Ground-state positivity for the transverse-field Ising model on a graph of five sites and five bonds

Each site has a spin ½ with Pauli matrices X, Y, Z, and a string is a product of these. Without a trial state, bound ⟨O⟩ from below in every ground state, for
  (a) H = −Z₁Z₂ − 4Z₁Z₃ − Z₂Z₄ − Z₃Z₄ − Z₄Z₅ − 4X₁ − 4X₂ − 4X₃ − X₄ − 4X₅
    O = X₂
  (b) H = −3Z₁Z₂ − 3Z₁Z₃ + 3Z₂Z₄ + 3Z₃Z₄ − Z₄Z₅ − X₁ − 3X₂ − 3X₃ − X₄ − X₅
    O = X₃

Lower bounds are rounded down. Percentages come from the rounded numbers as printed.

(a) No operator A can lower a ground state's energy E₀, so ⟨A†[H, A]⟩ = ⟨A†(H − E₀)A⟩ ≥ 0. Write Re for the Hermitian part. Squares have nonnegative means in any state. Take
  A₁ = 7Z₂ − 6iY₂
    [H, A₁] = 12Z₁X₂ + 12X₂Z₄ + 56iY₂ − 48Z₂
    Re(A₁†[H, A₁]) = −672 + 72Z₁Z₂ + 72Z₂Z₄ + 680X₂
  A₂ = 9 − 9X₂ − Z₁Z₂ − iZ₁Y₂ − 2iY₂Z₄
    A₂†A₂ = 168 − 160X₂ − 36Z₁Z₂ − 36Z₂Z₄ + 4Z₁X₂Z₄ + 4Z₁Z₄
Let W = Re(A₁†[H, A₁]) + 2A₂†A₂, and compare it with O term by term:
operator | coefficient in W | in 360·O
X₂ | 680 + 2·(−160) = 360 | 360
Z₁Z₂ | 72 + 2·(−36) = 0 | 0
Z₂Z₄ | 72 + 2·(−36) = 0 | 0
Z₁X₂Z₄ | 2·4 = 8 | 0
Z₁Z₄ | 2·4 = 8 | 0
1 | −672 + 2·168 = −336 | 0
So 360·O = W + 336 − 8Z₁X₂Z₄ − 8Z₁Z₄. As ⟨W⟩ ≥ 0 and no string's mean exceeds 1 in size, ⟨O⟩ ≥ (336 − 8 − 8)/360 = 8/9 ≥ 0.8888.

Numerically (uncertified) the mean is 0.961, of which the bound proves 92%.

(b) Take
  A₁ = Y₃ + 2iZ₃
    [H, A₁] = 6iZ₁X₃ − 6iX₃Z₄ − 6iZ₃ − 12Y₃
    Re(A₁†[H, A₁]) = −24 + 6Z₁Z₃ − 6Z₃Z₄ + 30X₃
Let W = Re(A₁†[H, A₁]):
operator | in W | in 30·O
X₃ | 30 | 30
Z₁Z₃ | 6 | 0
Z₃Z₄ | −6 | 0
1 | −24 | 0
So 30·O = W + 24 − 6Z₁Z₃ + 6Z₃Z₄. Thus ⟨O⟩ ≥ (24 − 6 − 6)/30 = 2/5 = 0.4.

Numerically the mean is 0.476, of which the bound proves 84%.